Is there a gap in a weighted Motzkin chain?

Each site of an infinite chain has the states |0⟩, |u⟩, |d⟩, and H = Σhᵢ, where hᵢ acts on 2 consecutive sites as P₁ + P₂ + P₃ + P₄, with orthogonal projectors on
P₁: 2|0u⟩ − 3|u0⟩
P₂: 2|d0⟩ − 3|0d⟩
P₃: 2|00⟩ − |ud⟩
P₄: |du⟩
Bound Δ, the infimum of the positive spectrum over all finite defects and domain walls between zero-energy states.

All bounds are rounded outwards (lower ones down, upper ones up). The percentage width comes from the printed bounds, as does the percentage after “at least”, which is rounded down.

The moves conserve the count N(u) − N(d). Up to period 3, the repeating patterns on which no term acts are u and d.

Upper bounds. H maps a finite defect in such patterns only to other shapes and positions of it, and any positive level among these is at least Δ (z is the Bloch phase per step, tried at ±1). A search of hundreds of defects for low levels gave these examples:
- …ddd uuu… cannot move. On it H = 1.
- …uuu 0 uuu… only hops, in steps of 1. On it 13H = 13 − 6z − 6z⁻¹. At z = 1 this is 1/13.

On 3 sites, h₁+h₂ splits the strings on which it acts into connected classes:
000 0ud u0d ud0: [[104,−26,0,−26], [−26,33,−30,0], [0,−30,90,−30], [−26,0,−30,33]]/65, eigenvalues 0, 33/65, 97/65, 2
00u 0u0 u00 uud udu (and 1 more with this spectrum): [[72,−30,0,0,−26], [−30,65,−30,0,0], [0,−30,97,−26,0], [0,0,−26,13,0], [−26,0,0,0,78]]/65, characteristic polynomial (x − 1)(4225x⁴ − 16900x³ + 20225x² − 6650x + 324), eigenvalues 0.0587, 0.428, 1, 1.57, …
0uu u0u uu0 (and 1 more with this spectrum): [[4,−6,0], [−6,13,−6], [0,−6,9]]/13, eigenvalues 0, 7/13, 19/13
0du d0u du0: [[22,−6,0], [−6,8,−6], [0,−6,22]]/13, eigenvalues 4/13, 22/13, 2
duu (and 1 more with this spectrum): 1

Lower bounds. Let εₘ be the least nonzero level of m consecutive terms with open ends. Terms more than 1 apart commute, so their products are ≥ 0, and ‖h‖ ≤ 1. Squaring the block and adding its translates, as Knabe did, then gives Δ ≥ (mεₘ − 1)/(m − 1), which no length below makes positive. More flexibly, a semidefinite program makes Σᵢⱼhᵢhⱼ/(m − |i − j|) − γΣhᵢ/m + Y⊗1 − 1⊗Y ≥ 0 on the block, where Y acts on the excited states of m − 1 terms, within each class of strings that they connect. Over all translates Y cancels and only distant products are missing, so H² ≥ γH and Δ ≥ γ.
m | largest matrix | εₘ ≥ | in the class of | unknowns in Y | γ | seconds
2 | 5 | 0.0586 | 00u | 4 | fails (≈ −0.86) | 0.02
3 | 12 | 0.0371 | 000u | 50 | fails (≈ −0.019) | 0.04
4 | 30 | 0.0534 | 000uu | 371 | 0.0750 | 0.2
5 | 76 | 0.0622 | 000uuu | 2625 | 0.0769230 | 3
6 | 196 | 0.0671 | 000uuuu | – | not run | 0.2

What mattered at m = 4. Each version of that inequality is limited by a worst block state (uncertified), whose products at distance 0, 1, … add up to about the best γ, in units of its energy.
version | % of its energy in the leading parts of h | products by distance | γ
Y = 0 | P₃: 36, P₁: 32, P₂: 32, P₄: <1 | 1.000, −1.283, 0.077, 0.005 | none
no products beyond distance 1 | P₃: 37, P₁: 31, P₂: 31, P₄: 1 | 1.000, −1.247 | none
full | P₃: 45, P₁: 27, P₂: 27, P₄: 1 | 1.0000, −1.1268, 0.1940, 0.0078 | 0.0750

So 0.0769230 ≤ Δ ≤ 1/13, a width of under 0.001% of the upper bound. The level ε₆ ≤ 0.0672, with 18, 26, 6, 6, 26, 18% of its energy on successive terms (averaged over its degenerate states), lies at least 12% below Δ: the ends put it inside the bulk gap.